Quantum Max Cut on a graph with 7 vertices and 12 edges

On 7 qubits, hᵢⱼ = (1 − SWAPᵢⱼ)/2 projects on a singlet. Bound the top eigenvalue λ of Σ hᵢⱼ over the 12 edges 1–2, 1–5, 2–3, 2–4, 3–4, 3–5, 3–7, 4–5, 4–6, 5–6, 5–7, 6–7.

Bounds are rounded outwards (lower ones down, upper ones up). Percentages come from the printed bounds, and the share of λ that the matching achieves is rounded down.

Any state's score bounds λ from below. A maximum cut, {1,3,4,7} | {2,5,6}, misses 3–4, 3–7, 5–6, and scores 9/2 as a product state. Singlets on the matching 1–5, 3–7, 4–6 leave 1/4 on the other edges, and score 3 + 9/4 = 5.25.

From above, a star of d edges has Σh ≤ (d+1)/2, so the positive parts of 2⟨h⟩ − 1 form a fractional matching. Its dual, yᵢ + yⱼ ≥ 1 with y = 1/2 on every vertex, gives λ ≤ (12 + 3.5)/2 = 7.75.

Squares of Hermitian operators are nonnegative, and expand by h² = h and {hᵢⱼ, hᵢₖ} = (hᵢⱼ + hᵢₖ − hⱼₖ)/2. Images are under (3 4)(6 7).
  (3 − 2(h₁₂ + h₁₅))² = 9 − 6(h₁₂ + h₁₅) − 2h₂₅, weight 102
  (2 − (h₁₂ + h₂₃ + h₂₄))² = 4 − 2(h₁₂ + h₂₃ + h₂₄) − 0.5(h₁₃ + h₁₄ + h₃₄), weight 117
  (10 − 5(h₁₅ + h₃₅ + h₄₅) − (h₅₆ + h₅₇))² = 100 − 45(h₁₅ + h₃₅ + h₄₅) − 11(h₅₆ + h₅₇) − 12.5(h₁₃ + h₁₄ + h₃₄) − 2.5(h₁₆ + h₁₇ + h₃₆ + h₃₇ + h₄₆ + h₄₇) − 0.5h₆₇, weight 5
  (8 − 5(h₃₇ + h₆₇) − 3h₅₇)² = 64 − 35(h₃₇ + h₆₇) − 24h₅₇ − 7.5(h₃₅ + h₅₆) − 12.5h₃₆, weight 12, 2 images
  (3 − 2(h₂₃ + h₂₄ + h₃₄))² = 9 − 6(h₂₃ + h₂₄ + h₃₄), weight 102
  (3 − 2(h₃₄ + h₃₅ + h₄₅))² = 9 − 6(h₃₄ + h₃₅ + h₄₅), weight 19
  (3 − 2(h₃₅ + h₃₇ + h₅₇))² = 9 − 6(h₃₅ + h₃₇ + h₅₇), weight 69, 2 images
The weighted sum is ≥ 0, with constant 102×9 + 117×4 + 5×100 + 2×12×64 + 102×9 + 19×9 + 2×69×9 = 5753. Dropping non-edges, each coefficient of −h should reach 846:
  1–2: 102×6 + 117×2 = 846
  1–5: 102×6 + 5×45 = 837, short by 9
  2–3, 2–4: 117×2 + 102×6 = 846
  3–4: 117×0.5 + 5×12.5 + 102×6 + 19×6 = 847
  3–5, 4–5: 5×45 + 12×7.5 + 19×6 + 69×6 = 843, short by 3 each
  3–7, 4–6: 5×2.5 + 12×35 + 69×6 = 846.5
  5–6, 5–7: 5×11 + 12×7.5 + 12×24 + 69×6 = 847
  6–7: 5×0.5 + 2×12×35 = 842.5, short by 3.5
Since h ≤ 1, λ ≤ (5753 + 18.5)/846 < 6.8222.

Diagonalization certifies 6.25569 ≤ λ ≤ 6.25570. Measured from the lower end, the stars are 24% off and these squares 9.1%. At level k of a hierarchy, a semidefinite program finds the best sum of squares of degree-k polynomials in Paulis or swaps:
  Pauli level 1 (13 moments): λ ≤ 8.5043, 36% off
  swap level 1 (70 moments): λ ≤ 6.4666, 3.4% off
  Pauli level 2 (70 moments): λ ≤ 6.3938, 2.2% off
  swap level 2 (127 moments, 1 s): λ ≤ 6.25570, <0.001% off

Uncertified ⟨h⟩ at swap level 1 (in brackets, the top eigenstate), for one edge of each symmetry class: 0.76 (0.73) on 1–2, 0.71 (0.64) on 1–5, 0.50 (0.57) on 2–3, 0.39 (0.22) on 3–4, 0.51 (0.58) on 3–5, 0.63 (0.45) on 3–7, 0.29 (0.35) on 5–6, 0.75 (0.78) on 6–7. The relaxation puts 7.781 on the 21 pairs within {1…7}, where a total spin ≥ 1/2 allows (7 − 1)(7 + 3)/8 = 7.5. That constraint alone gives 6.3014, closing 78% of the gap.

Total spin 7/2 scores 0. For each lower total spin S, the top eigenvalue, and its bound from swap level 1 with ⟨hS²⟩ = S(S+1)⟨h⟩ imposed:
  S = 5/2, irrep [6,1], dimension 7 − 1 = 6: x/2 ≈ 3.151, where x² − 9x + 17 = 0; bound 3.152
  S = 3/2, irrep [5,2], dimension 21 − 7 = 14: 5.055; bound 5.113
  S = 1/2, irrep [4,3], dimension 35 − 21 = 14: 6.256; bound 6.295
Only S = 1/2 has a bound reaching λ.

By the printed squares alone, the matching achieves 5.25/6.8222 ≥ 76.9% of λ.